N-representability conditions along a potential curve: starting from 8 electrons in 6 orbitals of methanethiol with its C–S bond stretched to 2.15 Å

We compare three geometries.
A. Methanethiol (CH₄S, SMILES CS), with its C–S bond stretched from 1.82 to 2.15 Å. Bond lengths in Å: C–H4 1.08.
B. Methanethiol, with its C–S bond stretched from 1.82 to 3.75 Å. Bond lengths in Å: C–H4 1.08.
C. Methanethiol, with its C–S bond stretched from 1.82 to 4.60 Å. Bond lengths in Å: C–H4 1.08.

We keep 8 electrons in 6 localized RHF/6-31G* orbitals, and freeze the other 18. Filled in the mean field: 1 = σ(C–H4), 2 = sp(S), 3 = p(S), 4 = σ(C–S). Empty: 5 = σ*(C–S), 6 = σ*(C–H4). At B, 2 = s(S). At C, 2 = s(S).

H = Σ h_pq E_pq + ½ Σ (pq|rs)(E_pq E_rs − δ_qr E_ps), where E_pq = a_p†a_q + b_p†b_q, and a and b annihilate up and down electrons. Our bounds are for this finite model, defined by these rounded integrals, with h_pq = h_qp, (pq|rs) = (qp|rs) = (rs|pq) and all others zero. Repulsion integrals under 15 were replaced by their mean field. All energies are in millihartree. H leaves out the nuclear repulsion and the frozen electrons' energy, which change with the geometry, so only the gaps can be compared between geometries. Each integral is given at A/B/C.
h11 = −2912/−2488/−2370, h22 = −3169/−2982/−2912, h33 = −2759/−2490/−2417, h44 = −3105/−2346/−2230, h55 = −2661/−2212/−2072, h66 = −1988/−1566/−1456, h12 = −15/−2/−1, h14 = −92/−3/4, h15 = −49/0/0, h16 = −167/−69/−64, h24 = −230/−57/−20, h25 = 143/0/0, h45 = 115/219/250, h46 = −47/−57/11, h56 = −21/−67/−61
(11|11) = 701/708/707, (11|22) = 201/134/111, (11|33) = 205/131/109, (11|44) = 347/242/221, (11|55) = 388/389/385, (11|66) = 639/641/640, (22|22) = 570/554/551, (22|33) = 455/457/456, (22|44) = 355/343/339, (22|55) = 346/252/227, (22|66) = 196/132/111, (33|33) = 463/460/459, (33|44) = 359/315/309, (33|55) = 335/234/210, (33|66) = 201/129/108, (44|44) = 504/329/310, (44|55) = 461/315/291, (44|66) = 343/234/214, (55|55) = 475/418/404, (55|66) = 385/374/369, (66|66) = 635/636/635
(15|15) = 22/29/30, (16|16) = 155/156/155, (23|23) = 85/90/90, (24|24) = 31/54/57, (25|25) = 40/31/29, (34|34) = 21/16/17, (35|35) = 15/0/0, (45|45) = 132/144/157, (56|56) = 20/21/21
(11|24) = 17/0/0, (11|25) = −32/0/0, (11|45) = 118/150/163, (11|46) = 23/28/33, (22|25) = 16/0/0, (22|45) = −105/−138/−150, (22|46) = 0/0/−17, (33|16) = 19/0/0, (33|24) = 15/0/0, (33|45) = −87/−118/−129, (33|46) = 0/0/−15, (44|14) = 22/0/0, (44|15) = 24/0/0, (44|16) = 65/35/32, (44|24) = 43/17/0, (44|25) = −48/0/0, (44|45) = 0/−29/−38, (55|14) = 17/0/0, (55|15) = 17/0/0, (55|16) = 86/85/84, (55|24) = 22/0/0, (55|25) = −33/0/0, (55|45) = 53/91/101, (66|16) = −18/−23/−24, (66|24) = 15/0/0, (66|25) = −31/0/0, (66|45) = 118/142/153, (66|46) = 18/27/31
(14|15) = 17/18/18, (14|16) = 0/0/15, (15|56) = 18/21/21, (16|45) = 43/43/45, (23|34) = 16/0/0, (24|25) = −34/−40/−41, (34|35) = −16/0/0, (45|46) = 0/0/15

We want one set of conditions that bounds the energy E of the lowest singlet well at all three geometries. Which are needed where? The variational 2-RDM (two-electron reduced density matrix) lower bound, or bootstrap, is a semidefinite program. Its unknowns are the one- and two-body moments (expectation values), and it minimizes ⟨H⟩ under conditions that the true state meets. The moments that it finds, the minimizer, need not be those of any state. They can be taken real, and averaged over spin rotations and the changes of orbitals' signs that leave H unchanged. We start with the sum rules ⟨N⟩ = 8, ⟨E_pq N⟩ = 8⟨E_pq⟩ and ⟨S²⟩ = 0, and with ⟨O†O⟩ ≥ 0 for every O that removes two electrons (the P condition), adds two (Q) or moves one (G). At each step we try further conditions, going on to larger ones, up to a limit, if none gains much. We shortlist them by their results, and from that list keep the cheapest that lowers the largest gap at least nine tenths as much as the best.

For orbital 1, say, α1 = a1†a1, β1 = b1†b1, α1′ = 1 − α1, n1 = E11, m1 = 2 − n1, S1 is its spin, and z1 and s1 project on zero and single occupation. Numbers are computed in floating point unless they are called proved. Proved bounds are rounded outwards. Unproved energies and gains can be off by 1 in their last digit, as we round them so that they add up. Working uses the printed numbers, an expectation value given without working uses the unrounded moments, and a 0 may be a small number rounded.

The upper bounds come from trial states. Their main configurations are given as the number of electrons in each orbital, with their weights rounded down.
At A, the lowest singlet eigenvector is at −14277.789, with 222200 96.2%, 222020 2.4%, 022202 0.72%, 122111 0.17%, 212120 0.12%, 222110 0.07%.
At B, the lowest singlet eigenvector is at −12496.295, with 222200 66.6%, 222020 23.0%, 222110 8.0%, 022202 0.51%, 212120 0.39%, 222011 0.30%.
At C, the lowest singlet eigenvector is at −12106.313, with 222200 58.9%, 222020 28.2%, 222110 10.7%, 222011 0.54%, 022202 0.44%, 022022 0.22%.

Step 1. P, Q and G leave gaps of 0.657, 1.510 and 1.640.

We look at A. We show a few of the moments, rounded, in units of 10⁻⁴. We mostly pick ones that differ a lot from the trial state's, or that a test below depends on.
moment | meaning | trial state | minimizer
m1m4 | holes in σ(C–H4) times holes in σ(C–S) | 30 | 72
m1n5 | holes in σ(C–H4) times electrons in σ*(C–S) | 40 | 92
m1n6 | holes in σ(C–H4) times electrons in σ*(C–H4) | 320 | 339
m4n6 | holes in σ(C–S) times electrons in σ*(C–H4) | 29 | 67
n5n6 | electrons in σ*(C–S) times electrons in σ*(C–H4) | 29 | 82
E51² | a pair from σ(C–H4) to σ*(C–S) | −259 | −525
E61E54 | electrons from σ(C–H4) to σ*(C–H4) and from σ(C–S) to σ*(C–S) | −842 | −930
Against the trial state, the minimizer changes the terms of H that move no electrons by +1.07. Among the others, it saves most on moving two electrons from σ(C–H4) and σ(C–S) to σ*(C–S) and σ*(C–H4) (−0.76), then a pair from σ(C–H4) to σ*(C–S) (−0.59).

To find the numbered tests, we scan thousands of simple inequalities at the minimizer, and pick a few that it breaks, favouring short ones with a large estimated gain.

Erdahl's T1 condition is ⟨O†O + OO†⟩ ≥ 0 for any sum O of products of three annihilators. The three-body terms cancel.
(1) This tests the amplitude for moving a pair from σ(C–H4) to σ*(C–S) with the T1 operators u = a1b1a6, v = a4b4a6 and w = a5b5a6, writing (u,v) for ⟨u†v + vu†⟩.
(u,u) = ⟨α1β1α6 + α1′β1′α6′⟩ = ⟨α6 + α1′β1′ − α1′α6 − β1′α6⟩ = 89 + 83 − 89 − 80 = 3
(v,v) = ⟨α4β4α6 + α4′β4′α6′⟩ = ⟨α6 + α4′β4′ − α4′α6 − β4′α6⟩ = 89 + 250 − 18 − 15 = 306
(w,w) = ⟨α5β5α6 + α5′β5′α6′⟩ = ⟨1 − α5 − β5 − α6 + α5β5 + α5α6 + β5α6⟩ = 10000 − 291 − 291 − 89 + 279 + 21 + 20 = 9649
(u,v) = ⟨a4†b4†b1a1⟩ = 32
(u,w) = ⟨a5†b5†b1a1⟩ = −263
(v,w) = ⟨a5†b5†b4a4⟩ = −1550
For O = 20u + 3v + w, (O,O) = 400(3) + 9(306) + 9649 + 120(32) + 40(−263) + 6(−1550) = −2377, which is impossible. The trial state gives 1170. Mixing in 2377/3547 ≈ 67% of the trial state would repair it, so alone it can close at most that much of the gap.

We look at B. The unit is now 10⁻⁵.
moment | meaning | trial state | minimizer
m1 | holes in σ(C–H4) | 1897 | 2098
m1n5 | holes in σ(C–H4) times electrons in σ*(C–S) | 1288 | 1949
m1n6 | holes in σ(C–H4) times electrons in σ*(C–H4) | 3409 | 3886
n5n6 | electrons in σ*(C–S) times electrons in σ*(C–H4) | 1529 | 2237
E51E64 | electrons from σ(C–H4) to σ*(C–S) and from σ(C–S) to σ*(C–H4) | 289 | −4606
Against the trial state, the minimizer changes the terms of H that move no electrons by +1.38. Among the others, it saves most on moving two electrons from σ(C–H4) and σ(C–S) to σ*(C–S) and σ*(C–H4) (−1.03), then an electron from σ(C–H4) to σ*(C–H4) (−1.03), then a pair from σ(C–H4) to σ*(C–S) (−0.78).

(2) X = α6 + β6 − β1′ takes integer values, so X(X − 1) ≥ 0.
⟨½X(X − 1)⟩ = ⟨β1′ − β1′α6 − β1′β6 + α6β6⟩ = 1049 − 905 − 1038 + 882 = −12, which is impossible. The trial state gives 18.1.

We look at C. The unit is now 10⁻⁴.
moment | meaning | trial state | minimizer
m3 | holes in p(S) | 6 | 28
z1 | σ(C–H4) empty | 78 | 90
m1n6 | holes in σ(C–H4) times electrons in σ*(C–H4) | 341 | 390
S3·S5 | spin correlation of p(S) and σ*(C–S) | 0 | −11
E51E64 | electrons from σ(C–H4) to σ*(C–S) and from σ(C–S) to σ*(C–H4) | −64 | −467
Against the trial state, the minimizer changes the terms of H that move no electrons by +0.86. Among the others, it saves most on moving two electrons from σ(C–H4) and σ(C–S) to σ*(C–S) and σ*(C–H4) (−1.40), then an electron from σ(C–H4) to σ*(C–H4) (−1.26), then a pair from σ(C–H4) to σ*(C–H4) (−0.80).

(3) W = 3 S1·S6 − 5 S1·S5 vanishes unless σ(C–H4) has an unpaired electron. If only orbital 6 has one too, W ≥ −9/4, and if only 5 has, W ≥ −5/4. If both have, W is −½ in the quartet and −3 or 4 in the doublets. So W ≥ −3 s1.
⟨3 s1 + 3 S1·S6 − 5 S1·S5⟩ = 3(34) + 3(−23) − 5(11) = −22, which is impossible. The trial state gives 23.4.

(4) This tests the amplitude for moving two electrons from σ(C–S) and σ*(C–S) to σ*(C–H4) with the T1 operators u = a1a6b6, v = a4a5b6 and w = a1a4b5.
(u,u) = ⟨α1α6β6 + α1′α6′β6′⟩ = ⟨α1′ − α1′α6 − α1′β6 + α6β6⟩ = 107 − 105 − 90 + 87 = −1, which is already impossible
(v,v) = ⟨α4α5β6 + α4′α5′β6′⟩ = ⟨α4′ − α4′α5 − α4′β6 + α5β6⟩ = 3445 − 3410 − 78 + 82 = 39
(w,w) = ⟨α1α4β5 + α1′α4′β5′⟩ = ⟨β5 + α1′α4′ − α1′β5 − α4′β5⟩ = 3433 + 45 − 55 − 2871 = 552
(u,v) = ⟨a1†a6†a5a4⟩ = −4
(u,w) = ⟨a6†b6†b5a4⟩ = 51
(v,w) = ⟨−a5†b6†b5a1⟩ = 77
For O = 11u + 3v − w, (O,O) = 121(−1) + 9(39) + 552 + 66(−4) − 22(51) − 6(77) = −1066, which is impossible. The trial state gives 618.

T2 is like T1, but for products of a creator followed by two annihilators. Braces limit O to some orbitals. Three sets in braces give the orbitals for each of O's three factors. Doublet or quartet limits O to that spin. We can ask that a few orbitals have a positive reduced density matrix, with only the electron numbers and spins that the other orbitals can complete. Its higher moments are new unknowns, shared with any other condition on those orbitals.
A condition's cost is its number of Lagrange multipliers: one for an equation or inequality, and r(r + 1)/2 for each spin block with r rows, which makes 2034 for P, Q and G. Its gain is the rise in the bound when we add it and solve again.
To search for good orbitals for a type of condition, we estimate the gains of many choices at one geometry, solve with up to three of the most promising, and list the best at that geometry. Other candidates may just take the orbitals of a numbered test. In all we solve with 17 conditions, and list 10.
condition | cost | gain at A | gain at B | gain at C | largest gap
(1) alone | 1 | 0.082 | 0.000 | 0.000 | 1.640
density matrix of {1,6} | 15 | 0.007 | 0.018 | 0.020 | 1.620
T1 on {1,4}{4,6}{5,6} | 88 | 0.141 | 0.681 | 0.736 | 0.904
density matrix of {1,5,6} | 91 | 0.379 | 1.075 | 1.225 | 0.435
T1 on {1,5}{4,6}{1,5,6} | 115 | 0.303 | 0.857 | 1.009 | 0.653
(3) for every choice of orbitals | 120 | 0.000 | 0.026 | 0.019 | 1.621
T1 on {1,4,5,6} | 220 | 0.414 | 1.259 | 1.484 | 0.251
T1 on {1,2,5,6} | 220 | 0.207 | 0.530 | 0.584 | 1.056
doublet T2 on {1,4,5,6}†{1}{4,5,6} | 300 | 0.106 | 0.618 | 0.684 | 0.956
T2 on {1,4,5,6}†{1}{4,5,6} | 378 | 0.220 | 0.834 | 0.928 | 0.712
We keep T1 on {1,4,5,6}, and the gaps become 0.243, 0.251 and 0.156.

Step 2. The largest gap is at B.
moment | meaning | trial state | minimizer
m1m3 | holes in σ(C–H4) times holes in p(S) | 0 | 36
m3n6 | holes in p(S) times electrons in σ*(C–H4) | 0 | 38
E61 | an electron from σ(C–H4) to σ*(C–H4) | −608 | −603
E61² | a pair from σ(C–H4) to σ*(C–H4) | −1744 | −1746
E61E54 | electrons from σ(C–H4) to σ*(C–H4) and from σ(C–S) to σ*(C–S) | −439 | −523

(5) This tests the amplitude for moving a pair from σ(C–H4) to σ*(C–H4) with the T1 operators u = a3a6b6 and v = a1b1a3.
(u,u) = ⟨α3α6β6 + α3′α6′β6′⟩ = ⟨α3′ − α3′α6 − α3′β6 + α6β6⟩ = 10 − 10 − 9 + 78 = 69
(v,v) = ⟨α1β1α3 + α1′β1′α3′⟩ = ⟨1 − α1′ − β1′ − α3′ + α1′β1′ + α1′α3′ + β1′α3′⟩ = 10000 − 96 − 96 − 10 + 79 + 9 + 9 = 9895
(u,v) = ⟨a6†b6†b1a1⟩ = −873
For O = 11u + v, (O,O) = 121(69) + 9895 + 22(−873) = −962, which is impossible. The trial state gives 355. So alone it can close at most 962/1317 ≈ 73% of the gap.

We solve with 23 conditions, and list 11.
condition | cost | gain at A | gain at B | gain at C | largest gap
(5) alone | 1 | 0.000 | 0.017 | 0.007 | 0.243
T1 on {1,3,6} | 37 | 0.000 | 0.018 | 0.008 | 0.243
density matrix of {1,4,6} | 91 | 0.040 | 0.017 | 0.022 | 0.234
(5) for every choice of orbitals | 120 | 0.000 | 0.017 | 0.007 | 0.243
quartet T2 on {1,4,5,6} | 300 | 0.052 | 0.051 | 0.051 | 0.200
T1 on {1,6}{4,5}{1,2,4,5,6} | 336 | 0.004 | 0.040 | 0.009 | 0.239
doublet T2 on {1,4,5}†{1,4,6}{1,4,6} | 378 | 0.000 | 0.001 | 0.004 | 0.250
T1 on {1,2,4}{1,5,6}{2,4,5,6} | 721 | 0.036 | 0.054 | 0.012 | 0.207
T2 on {1,2,4}†{4,5}{2,4,5,6} | 786 | 0.000 | 0.040 | 0.001 | 0.243
T1 on {1,2,4,5,6} | 875 | 0.052 | 0.069 | 0.020 | 0.191
doublet T2 on {1,2,4,5}†{5,6}{2,4,5} | 990 | 0.000 | 0.044 | 0.000 | 0.243
We keep T1 on {1,2,4,5,6}, and the gaps become 0.191, 0.182 and 0.136.

T2′ extends T2 by letting each of its two squares add its own single annihilators, on any of the same orbitals, to O.
The non-parallelity error, the largest gap less the smallest, has gone from 0.983 to 0.055. For comparison, P, Q and G would leave 0.166, 0.154 and 0.108 with all of T1 at a cost of 2695, or 0.003, 0.004 and 0.005 with all of T2′ at a cost of 30201.

For the conditions that we kept, the Lagrange multipliers write H as a constant plus terms with nonnegative expectation values (a sum-of-squares certificate, too long to print). Rounding them and the trial states, checking in exact arithmetic and rounding the result outwards proves −14277.981 ≤ E(A) ≤ −14277.788, −12496.478 ≤ E(B) ≤ −12496.294 and −12106.449 ≤ E(C) ≤ −12106.312.
Evaluating the certificate in the trial state shows where the remaining gap at A is, rounded so as to add up: 0.004 in P, 0.033 in Q, 0.124 in G and 0.030 in T1 on {1,2,4,5,6}. The other condition has under 0.001.